Rydberg blockade on a 9×5 array, at detuning Δ = 0

45 atoms sit on a square grid of spacing 1:
  1  2  3  4  5
  6  7  8  9 10
 11 12 13 14 15
 16 17 18 19 20
 21 22 23 24 25
 26 27 28 29 30
 31 32 33 34 35
 36 37 38 39 40
 41 42 43 44 45
A radius of 1.6 blockades 140 pairs. No such pair may be doubly excited. In units of half the Rabi frequency, H = −Σ σˣᵢ − Δk on the allowed configurations, where k counts excited atoms and Δ = 0. Bound the lowest energy E₀.

Bounds, including those on Hψ/ψ, ⟨k⟩ and the cliques' levels, are rounded outwards (lower ones down, upper ones up). Widths come from the printed bounds.

Keeping the blockade only inside the cliques {1,2,6,7}, {3,4,8,9}, {5}, {10,14,15}, {11,12,16,17}, {13,18}, {19,20,24,25}, {21}, {22,23,27,28}, {26,31}, {29,30,34,35}, {32,33,37,38}, {36,41,42}, {39,40,44,45}, {43} enlarges the space, which can only lower the energy. Each clique is then a superatom whose drive grows as √size, with lowest level −√4 = −2, −√3 > −1.733, −√2 > −1.415 and −√1 = −1, so E₀ ≥ −8×2 − 2×1.733 − 2×1.415 − 3×1 = −25.296. Keeping it inside the larger parts {1…22} and {23…45}, with 2385 and 3393 states, certified diagonalization gives E₀ ≥ −9.698 − 10.180 = −19.878.

Off-diagonal elements are ≤ 0, so E₀ ≥ min Hψ/ψ for any ψ > 0 (Barta). The N(k) configurations with k excitations leave at most F(k) atoms free to be excited. Take ψ = 0.58ᵏ. Then Hψ/ψ (last column) is lowest for an excited set that leaves the most free:
k | N | F | −k/0.58 − 0.58F ≥
0 | 1 | 45 | −26.1
1 | 45 | 41 | −25.51
2 | 850 | 37 | −24.91
3 | 8842 | 35 | −25.48
4 | 55,934 | 31 | −24.88
5 | 224,589 | 27 | −24.29
6 | 581,544 | 25 | −24.85
7 | 972,011 | 21 | −24.25
8 | 1,042,167 | 17 | −23.66
9 | 711,867 | 15 | −24.22
10 | 308,662 | 11 | −23.63
11 | 84,019 | 9 | −24.19
12 | 13,893 | 5 | −23.59
13 | 1300 | 3 | −24.16
14 | 60 | 1 | −24.72
15 | 1 | 0 | −25.87
So this ψ gives E₀ ≥ −26.10. From above, ψ = 0.45ᵏ weights the rows by N×0.2025ᵏ, mostly k = 1 (2.6%), k = 2 (10.1%), k = 3 (21.2%), k = 4 (27.2%), k = 5 (22.1%), k = 6 (11.6%) and k = 7 (3.9%). The unrounded weights give ⟨k⟩ ≥ 4.1068, so E₀ ≤ −(2/0.45)⟨k⟩ ≤ −18.25.

Now let ψ be any function of k. Barta gives E₀ ≥ −24.3 if every ratio r(k) = ψ(k+1)/ψ(k) has F(k)r(k) ≤ 24.3 − k/r(k−1). Rounding each down:
  r(0) = 24.3/45 → 0.54
  r(1) = (24.3 − 1/0.54)/41 → 0.5475
  r(2) = (24.3 − 2/0.5475)/37 → 0.558
  r(3) = (24.3 − 3/0.558)/35 → 0.5406
  then 0.5451, 0.5602, 0.5435, 0.5438, 0.564, 0.5561, 0.5743, 0.5718, 0.6627, 1.561, 15.3313
and finally 24.3 − 15/15.3313 ≈ 23 ≥ 0. This is a tridiagonal eigenproblem with squared off-diagonals (k+1)F(k) = 45, 82, 111, 140, 155, 162, 175, 168, 153, 150, 121, 108, 65, 42, 15. Rayleigh's upper bound replaces F(k) by its mean (k+1)N(k+1)/N(k), giving 45, 75.6, 93.6, 101, 100, 93.2, 81.9, 68.6, 55.3, 43.4, 32.9, 23.8, 15.8, 9.05, 3.75.

Barta's and Rayleigh's bounds, each optimized separately, with parameters counted after symmetry and widths relative to the 18.28 that driving provably gains:
  ψ(k), from the two tridiagonal eigenvalues (15 parameters): [−24.30, −18.28], 33%
The larger parts do better from below, and narrow that to [−19.878, −18.28], 8.7%.

Elsewhere ψ(k) gives [−9.42, −8.49] at Δ = −4, [−41.56, −32.46] at Δ = 2 and [−300.77, −300.18] at Δ = 20. For large Δ the ends approach −15Δ − 15/Δ and −15Δ − 3.75/Δ.